Ground state of 5 logarithmic charges on the interval (−1, 3) beside 3 fixed charges

5 classical unit charges move on the interval (−1, 3), with the pair energy −ln|x − x′|. Each also has the energy U(x) = −3 ln|x + 1| − (1/2) ln|x| − (3/2) ln|x − 3|, from a charge 3 fixed at −1, a charge 1/2 fixed at 0 and a charge 3/2 fixed at 3. Find the lowest energy E₀, and how many charges lie on each side of 0.

Bounds, including the cost of any other n, are rounded outwards (lower ones down, upper ones up). Gaps come from the printed bounds.

With the order fixed, and the number n of charges left of 0, every term is convex, so the energy lies above its tangent plane and a stationary point is that sector's minimum. Following Stieltjes, let y = Π(x − x_i). The force on x_i from the other mobile charges is y″/(2y′), and must equal U′ = −3/(x + 1) − (1/2)/x − (3/2)/(x − 3). So (x³ − 2x² − 3x)y″ + (10x² − 17x − 3)y′ vanishes at all 5 zeros of y, and is a multiple of y. The leading power fixes the factor as 70x + λ, with λ still free.

Moving 70xy to the left leaves a tridiagonal eigenvalue problem for λ:
1 ↦ −70x
x ↦ −60x² − 17x − 3
x² ↦ −48x³ − 38x² − 12x
x³ ↦ −34x⁴ − 63x³ − 27x²
x⁴ ↦ −18x⁵ − 92x⁴ − 48x³
x⁵ ↦ −125x⁵ − 75x⁴
The leading minors of λ minus this matrix, by the three-term recursion, are
λ
λ² + 17λ − 210
λ³ + 55λ² − 284λ − 7980
λ⁴ + 118λ³ + 1885λ² − 47904λ − 230580
λ⁵ + 210λ⁴ + 11109λ³ + 35756λ² − 4174260λ − 8190000
λ⁶ + 335λ⁵ + 36009λ⁴ + 1265081λ³ − 2249510λ² − 465302100λ − 712467000

The last has 6 real roots. Each gives a y with a different n, as isolating its zeros in interval arithmetic shows, so every sector is covered. Σx and E use the unrounded zeros.
λ | Σx | zeros | n | E, at least
−155.84 | −1.713 | −0.731, −0.516, −0.306, −0.134, −0.026 | 5 | 14.3563
−105.151 | 1.103 | −0.669, −0.415, −0.188, −0.038, 2.413 | 4 | 1.1562
−62.057 | 3.497 | −0.585, −0.284, −0.061, 1.857, 2.57 | 3 | −7.7192
−27.07 | 5.441 | −0.468, −0.118, 1.309, 2.074, 2.643 | 2 | −12.9292
−1.553 | 6.858 | −0.304, 0.778, 1.524, 2.179, 2.682 | 1 | −15.139231
16.67 | 7.871 | 0.323, 0.967, 1.637, 2.239, 2.704 | 0 | −15.1020
Each sector attains its E, so −15.139231 ≤ E₀ ≤ −15.139230, with n = 1. Any other n costs at least 0.037 more. For n = 1, y ≈ x⁵ − 6.858x⁴ + 16.04x³ − 13.67x² + 1.089x + 2.104.

Cluster bounds, for comparison. Averaging over all subsets of m charges, E is 20/(m(m − 1)) times the mean energy of a subset in the weaker field tU, with t = (m − 1)/4. The same equation gives a subset's minimum. The last column is the gap per pair, relative to the unit coupling.
m | t | best positions | minimum | factor | lower bound | gap
2 | 1/4 | 0.6, 2.521 | −2.05342 | 10 | −20.535 | 54%
3 | 1/2 | 0.447, 1.636, 2.622 | −5.24359 | 10/3 | −17.479 | 23%
4 | 3/4 | 0.37, 1.209, 2.036, 2.673 | −9.60522 | 5/3 | −16.009 | 8.7%